Temple's bound for H₁₀⁹⁺ as a pentagonal prism

Nuclei 1–5 (charge 1) are at height z = 1.2, 1.7 from the z axis, at azimuths 0°, 72°, …, 288°; nuclei 6–10 (charge 1) are at height z = −1.2, 1.7 from the z axis, at azimuths 0°, 72°, …, 288°. They are held fixed. An electron in ℝ³, at distances r₁, …, r₁₀ from them, has H = −½Δ − 1/r₁ − … − 1/r₁₀ in atomic units. We enclose its ground energy E from a trial function's mean ⟨H⟩ and variance σ².

Bounds are rounded outwards (lower ones down, upper ones up), and gaps come from the printed numbers. Each basis's ⟨H⟩ and Eckart's numerator are rounded up, and ρ and Eckart's denominator down.

The point group D₅h makes all 10 sites equivalent. The distances, which the sums use unrounded, are
site | to 1–10 | others' charge/distance, summed | ⟨H⟩ in its 1s orbital
1 | 1.998 (×2), 2.4, 3.12 (×2), 3.23 (×2), 4.03 (×2) | 3.17 | −3.60

The ground state has no node, so the group leaves it unchanged, and all trial functions below are invariant too. If ρ is at most the next level of that symmetry, then ⟨(H−E)(H−ρ)⟩ ≥ 0, so E ≥ ⟨H⟩ − σ²/(ρ − ⟨H⟩) once ⟨H⟩ < ρ. Birman–Schwinger with N Sturmian shells on each of the 10 sites and a bounded tail certifies these floors under the first three such levels:
N | lowest | second | third | time
2 | −8.02 | −6.30 | −6.18 | 10 ms
4 | −4.57 | −3.56 | −3.28 | 10 ms
6 | −4.34 | −3.08 | −2.93 | 20 ms
8 | −4.33 | −3.04 | −2.91 | 30 ms
12 | −4.32 | −3.03 | −2.91 | 0.2 s
19 | −4.312 | −3.021 | −2.906 | 4.3 s
So take ρ = −3.03.

As a first trial function u, add up
10e^(−0.5rᵢ²) + 6e^(−3rᵢ²) for i = 1–10.
With T = −½Δ and V = T − H, normalized u has ⟨T⟩ = 0.39, ⟨V⟩ = 4.49, ‖Tu‖² = 0.7013, 2⟨Tu,Vu⟩ = 4.6444 and ⟨V²⟩ = 21.3145. So ⟨H⟩ is in [−4.11, −4.10] and σ² = ‖Hu‖² − ⟨H⟩² ≈ 0.7013 − 4.6444 + 21.3145 − 16.8265, from unrounded integrals, is at most 0.545, which gives E ≥ −4.11 − 0.545/1.07 ≥ −4.62.

Now give each site Gaussians with exponents 0.025×2.5ʲ, j = 0–31 for s, 1–10 for p, 1–6 for d and 2–4 for f, and keep their combinations of that symmetry; the interval integrals take 13 s. Temple uses the Ritz vector, and Lehmann's bound is Temple's maximized over the basis, which grows in j or in angular momentum, whichever gives the smaller σ². The split is the percentage of σ² within 0.12 of a site, from 0.12 to 1.2, and beyond 1.2 (uncertified).
basis | size | ⟨H⟩ | σ² ≤ | split | Temple | Lehmann | its gap/(−E)
s, j≤3 | 4 | −4.082 | 0.674 | 23/47/30 | −4.73 | −4.68 | 14%
sp, j≤3 | 10 | −4.257 | 0.348 | 34/49/17 | −4.55 | −4.52 | 6.1%
sp, j≤6 | 19 | −4.290 | 0.224 | 67/15/18 | −4.47 | −4.45 | 3.7%
sp, j≤10 | 31 | −4.2915 | 0.0907 | 38/17/45 | −4.364 | −4.346 | 1.3%
spd, j≤10 | 49 | −4.3107 | 0.0338 | 92/2/6 | −4.338 | −4.333 | 0.52%
spd, j≤15 | 54 | −4.31074 | 0.00593 | 57/8/35 | −4.3154 | −4.3147 | 0.092%
spd, j≤20 | 59 | −4.31074 | 0.00293 | 13/16/71 | −4.3131 | −4.3120 | 0.029%
spdf, j≤20 | 71 | −4.311290 | 0.000385 | 87/6/7 | −4.31160 | −4.31158 | 0.0067%
spdf, j≤25 | 76 | −4.3112900 | 9.15×10⁻⁵ | 47/23/30 | −4.311362 | −4.311348 | 0.0013%
spdf, j≤31 | 82 | −4.3112900 | 5.97×10⁻⁵ | 18/35/47 | −4.311337 | −4.311324 | 0.00079%
In the last row Temple's bound is 5.97×10⁻⁵/1.28 ≈ 4.7×10⁻⁵ under ⟨H⟩, and beats the Sturmian floor −4.312.

Raising the top exponent from 238 to 23283 divides σ² by 5.7 and lifts Temple's bound by 0.023, while the unrounded ⟨H⟩ moves by 5×10⁻⁶.

Leaving out some of the 82 functions moves the two unrounded bounds as follows:
left out | ⟨H⟩ rises by | Lehmann falls by
j>10 | 4.9×10⁻⁶ | 0.010
exponents up to 0.0625 | 3.3×10⁻⁶ | 7.7×10⁻⁶
p | 0.0039 | 0.012
d | 0.0062 | 0.0012
f | 0.00055 | 0.00033

The second level's floor from N = 2, −6.30, is under E itself and can't serve as ρ. With ρ = −3.56 from N = 4, Temple's last gap would be 7.9×10⁻⁵ in place of 4.7×10⁻⁵. Ignoring symmetry, ρ couldn't exceed the first excited level, about −3.830 (uncertified), which would widen the gap at least 2.6-fold. Lehmann's method with two levels under ρ = −2.91 gives E ≥ −4.311322. Its floor for the second level of this symmetry is no better than the Sturmian one, which, with the second Ritz value, puts that level in [−3.0210, −3.0193], which is [1.2902, 1.2921] above E. By Eckart's inequality, at most (⟨H⟩ − E)/(ρ − E) ≤ 3.2×10⁻⁵/1.28 ≤ 2.5×10⁻⁵ of the last Ritz vector's squared norm lies outside the true state. Altogether −4.311322 ≤ E ≤ −4.31129.